A separable force with a repulsive part

(a) An s wave u(r), with u(0) = 0, has the energy ∫u′² − g(∫Au)² + h(∫Bu)², where A = e^(−r), B = e^(−4r), g = 4 and h = 12. Enclose its lowest energy E₀.
(b) As in (a), with g = 8.
(c) As in (a), with g = 36.

Bounds are rounded outwards (lower ones down, upper ones up), and the test's values are rounded towards 1. Gaps and percentages come from the rounded numbers as printed.

(a) Dropping both positive terms, E₀ ≥ −g∫A² = −4(1/2) = −2. To keep the kinetic energy, let [·, ·] be the form of the inverse of κ² − d²/dr², so that [e^(−ar), e^(−br)] = 1/((a + b)(a + κ)(b + κ)). By Cauchy–Schwarz, E₀ ≥ −κ² exactly when g([A, A] − [A, B]²/(1/h + [B, B])) ≤ 1.

Without the repulsion, κ = 5/12 passes, as g[A, A] = 4(72/289) = 288/289 ≤ 1. So E₀ ≥ −25/144.

At κ = 2/5, [A, A] = 25/98, [A, B] = 5/154 and [B, B] = 25/3872. The test gives 4(25/98 − (5/154)²/(1043/11616)) ≤ 0.974, so E₀ ≥ −4/25.

At κ = 3/8, [A, A] = 32/121, [A, B] = 64/1925 and [B, B] = 8/1225. The test gives 4(32/121 − (64/1925)²/(1321/14700)) ≥ 1.0086, so E₀ < −9/64.

So −0.1600 ≤ E₀ ≤ −0.1406, a gap of 13% of the binding energy. Numerically (uncertified) E₀ ≈ −0.14518. On the same scale the lower bounds −2.0000, −0.1737 and −0.1600 miss it by 1278%, 20% and 10%, and the upper by 3.2%.

(b) Dropping both positive terms, E₀ ≥ −g∫A² = −8(1/2) = −4.

Without the repulsion, κ = 9/8 passes, as g[A, A] = 8(32/289) = 256/289 ≤ 1. So E₀ ≥ −81/64.

At κ = 1, [A, A] = 1/8, [A, B] = 1/50 and [B, B] = 1/200. The test gives 8(1/8 − (1/50)²/(53/600)) ≤ 0.964, so E₀ ≥ −1.

At κ = 9/10, [A, A] = 50/361, [A, B] = 20/931 and [B, B] = 25/4802. The test gives 8(50/361 − (20/931)²/(2551/28812)) ≥ 1.066, so E₀ < −81/100.

So −1.000 ≤ E₀ ≤ −0.810, a gap of 20% of the binding energy. Numerically (uncertified) E₀ ≈ −0.9272. On the same scale the lower bounds −4.000, −1.266 and −1.000 miss it by 331%, 37% and 7.9%, and the upper by 13%.

(c) Dropping both positive terms, E₀ ≥ −g∫A² = −36(1/2) = −18.

Without the repulsion, κ = 7/2 passes, as g[A, A] = 36(2/81) = 8/9 ≤ 1. So E₀ ≥ −49/4.

At κ = 10/3, [A, A] = 9/338, [A, B] = 9/1430 and [B, B] = 9/3872. The test gives 36(9/338 − (9/1430)²/(995/11616)) ≤ 0.942, so E₀ ≥ −100/9.

At κ = 3, [A, A] = 1/32, [A, B] = 1/140 and [B, B] = 1/392. The test gives 36(1/32 − (1/140)²/(101/1176)) ≥ 1.1, so E₀ < −9.

So −11.12 ≤ E₀ ≤ −9.00, a gap of 21% of the binding energy. Numerically (uncertified) E₀ ≈ −10.268. On the same scale the lower bounds −18.00, −12.25 and −11.12 miss it by 75%, 19% and 8.3%, and the upper by 12%.